Building the Kantorovich potential of six electrons on 12 sites of a triangular lattice

A finite lattice model has six electrons, at most one per site. Along two unit vectors at 60°, the sites are A (2,0), B (3,0), C (4,0), D (1,1), E (2,1), F (0,2), G (1,2), H (2,2), J (0,3), K (1,3), L (2,3), M (3,3):

    A B C
   D E
  F G H
   J K L M

The gate-screened pair energy 200(1/r − 1/√(r² + 36)) is rounded to w = 167, 83, 68, 45, 37, 29, 27 at squared distances r² = 1, 3, 4, 7, 9, 12, 13. The mean occupations are ρ = A 0.3, B 0.2, C 0.5, D 0.2, E 0.5, F 0.5, G 0.8, H 0.9, J 0.9, K 0.7, L 0.3, M 0.2. A plan is a mixture of configurations (lists of occupied sites) with these means, and V is the least mean repulsion of any plan. No quantum state with these occupations has less.

The pair energies are
    B   C   D   E   F   G   H   J   K   L   M
A 167  68 167 167  68  83  68  45  45  37  27
B     167  83 167  45  68  83  37  45  45  37
C          45  83  29  45  68  27  37  45  45
D             167 167 167  83  83  68  45  29
E                  83 167 167  68  83  68  45
F                     167  68 167  83  45  27
G                         167 167 167  83  45
H                              83 167 167  83
J                                 167  68  37
K                                     167  68
L                                         167

Given any potential u on the sites, call a configuration's repulsion minus its sum of u its net energy. If c is the lowest of the 924 net energies, averaging gives V ≥ c + Σ u_i ρ_i. Start from the Hartree potential Σ_{j≠i} w_ij ρ_j, rounded: u = A 434, B 471, C 289, D 606, E 633, F 541, G 713, H 597, J 522, K 636, L 536, M 322. The lowest is BDEFKL, with c = 1361 − 471 − 606 − 633 − 541 − 636 − 536 = −2062, so V ≥ −2062 + 3325 = 1263.

If every lowest configuration has at most k electrons in a set S, but ρ(S) > k, raising u on S by δ gains δ(ρ(S) − k), until a fuller configuration ties. Each step scans many sets for an S with a large gain. It lists the configurations that are lowest, then one that ties with them soonest and its present net energy.
1. S = ADEFGHJK has ρ = 4.8 but gets 4 from BDEFKL. AEFGKL has 5 there, at 1513 − 434 − 633 − 541 − 713 − 636 − 536 = −1980, so δ = 82. Now u = (516, 471, 289, 688, 715, 623, 795, 679, 604, 718, 536, 322), c = −2390, V ≥ 1328.6.
2. S = CEFGHJ has ρ = 4.1 but gets at most 3 from AEFGKL, BDEFKL. AEFHJK has 4 there, at 1529 − 516 − 715 − 623 − 679 − 604 − 718 = −2326, so δ = 64. Now u = (516, 471, 353, 688, 779, 687, 859, 743, 668, 718, 536, 322), c = −2582, V ≥ 1399.
3. S = GHJKLM has ρ = 3.8 but gets 3 from AEFGKL, AEFHJK. EFGHJL has 4 there, at 1735 − 779 − 687 − 859 − 743 − 668 − 536 = −2537, so δ = 45. Now u = (516, 471, 353, 688, 779, 687, 904, 788, 713, 763, 581, 367), c = −2717, V ≥ 1435.
4. S = ABCGJKM has ρ = 3.6 but gets at most 3 from AEFGKL, AEFHJK, EFGHJL. AFGHKM has 4 there, at 1333 − 516 − 687 − 904 − 788 − 763 − 367 = −2692, so δ = 25. Now u = (541, 496, 378, 688, 779, 687, 929, 788, 738, 788, 581, 392), c = −2792, V ≥ 1450.
5. S = CEGHJ has ρ = 3.6 but gets at most 3 from AEFGKL, AEFHJK, AFGHKM, BDGHJK. CEFGJL has 4 there, at 1312 − 378 − 779 − 687 − 929 − 738 − 581 = −2780, so δ = 12. Now u = (541, 496, 390, 688, 791, 687, 941, 800, 750, 788, 581, 392), c = −2828, V ≥ 1457.2.
6. S = ACGHJ has ρ = 3.4 but gets 3 from AEFHJK, BDGHJK, CEFGJL. ACFGHK has 4 there, at 1330 − 541 − 390 − 687 − 941 − 800 − 788 = −2817, so δ = 11. Now u = (552, 496, 401, 688, 791, 687, 952, 811, 761, 788, 581, 392), c = −2861, V ≥ 1461.6.
7. S = EGHKL has ρ = 3.2 but gets 3 from ACFGHK, ACGHJK, AEFHJK, AFGHJL, BDGHJK, CEFGJL. CEFGHK has 4 there, at 1581 − 401 − 791 − 687 − 952 − 811 − 788 = −2849, so δ = 12. Now u = (552, 496, 401, 688, 803, 687, 964, 823, 761, 800, 593, 392), c = −2897, V ≥ 1464.
8. S = M has ρ = 0.2 but gets none from ACFGHK, ACGHJK, AEFHJK, AFGHJL, BDGHJK, CEFGHK, CEFGJL. AEGJKM has 1 there, at 1381 − 552 − 803 − 964 − 761 − 800 − 392 = −2891, so δ = 6. Now u = (552, 496, 401, 688, 803, 687, 964, 823, 761, 800, 593, 398), c = −2897, V ≥ 1465.2.
9. S = HKLM has ρ = 2.1 but gets at most 2 from ACFGHK, ACGHJK, AEFHJK, AEGJKM, AFGHJL, BDGHJK, CEFGHK, CEFGJL. AFGHKM has 3 there, at 1333 − 552 − 687 − 964 − 823 − 800 − 398 = −2891, so δ = 6. Now u = (552, 496, 401, 688, 803, 687, 964, 829, 761, 806, 599, 404), c = −2909, V ≥ 1465.8.
10. S = BCFJM has ρ = 2.3 but gets 2 from ACFGHK, ACGHJK, AEFHJK, AEGJKM, AFGHJL, AFGHKM, BDGHJK, CEFGHK. CEFHJK has 3 there, at 1380 − 401 − 803 − 687 − 829 − 761 − 806 = −2907, so δ = 2. Now u = (552, 498, 403, 688, 803, 689, 964, 829, 763, 806, 599, 406), c = −2913, V ≥ 1466.4.
11. S = BCLM has ρ = 1.2 but gets at most 1 from ACFGHK, ACGHJK, AEFHJK, AEGJKM, AFGHJL, AFGHKM, BDGHJK, CEFGHK, CEFHJK, EFGHJM. BDGHJL has 2 there, at 1429 − 498 − 688 − 964 − 829 − 763 − 599 = −2912, so δ = 1. Now u = (552, 499, 404, 688, 803, 689, 964, 829, 763, 806, 600, 407), c = −2914, V ≥ 1466.6.
12. S = EGHJKL has ρ = 4.1 but gets at most 4 from ACFGHK, ACGHJK, AEGJKM, AFGHJL, AFGHKM, BDGHJK, BDGHJL, CEFGHK, CEFGKL, CEFHJK, EFGHJM. EFGHJL has 5 there, at 1735 − 803 − 689 − 964 − 829 − 763 − 600 = −2913, so δ = 1. Now u = (552, 499, 404, 688, 804, 689, 965, 830, 764, 807, 601, 407), c = −2918, V ≥ 1466.7.
13. S = HKLM has ρ = 2.1 but gets 2 from ACGHJK, AEGJKM, AFGHJL, BDGHJK, BDGHJL, CEFGHK, CEFGKL, CEFHJK, EFGHJL, EFGHJM. AFGHKM has 3 there, at 1333 − 552 − 689 − 965 − 830 − 807 − 407 = −2917, so δ = 1. Now u = (552, 499, 404, 688, 804, 689, 965, 831, 764, 808, 602, 408), c = −2920, V ≥ 1466.8.

No set is short now, yet the lowest configurations still can't be mixed into ρ. Maximizing over all potentials at once, a linear program, gives u = (541, 520, 404, 656, 795, 687, 965, 833, 773, 819, 613, 419), c = −2931 and V ≥ 1467.9. Its lowest configurations do yield a plan, which attains that bound:
probability | configuration | repulsion | sum of u
0.2 | ACGHJK | 1404 | 4335
0.2 | CEFHJK | 1380 | 4311
0.1 | AGHJKM | 1419 | 4350
0.1 | BDGHJK | 1635 | 4566
0.1 | BDGHJL | 1429 | 4360
0.1 | CEFGKL | 1352 | 4283
0.1 | EFGHJL | 1735 | 4666
0.1 | EFGHJM | 1541 | 4472
Hence V = 0.2·1404 + 0.2·1380 + 0.1·1419 + 0.1·1635 + 0.1·1429 + 0.1·1352 + 0.1·1735 + 0.1·1541 = 1467.9, which is 193.96 below the mean field, Σ_{i<j} w_ij ρ_i ρ_j = 1661.86. Relative to that 193.96, the gap was 106% initially, 17% after step 3, 2.0% after step 7, 0.77% after step 10 and 0.57% after step 13.

Other starting points would have given:
trial potential | u, rounded | lowest | V ≥ | gap
zero | 0, 0, 0, 0, 0, 0, 0, 0, 0, 0, 0, 0 | ACFJLM | 902 | 292%
the Fermi–Amaldi potential, 5/6 of Σ_{j≠i} w_ij ρ_j | 362, 393, 241, 505, 527, 451, 594, 498, 435, 530, 447, 268 | BDFHKM | 1262.3 | 106%
the potential of ρ less the one unit of charge nearest the site (its own first) | 318, 337, 230, 473, 549, 457, 679, 580, 505, 585, 419, 230 | CEFGKL | 1409.3 | 30%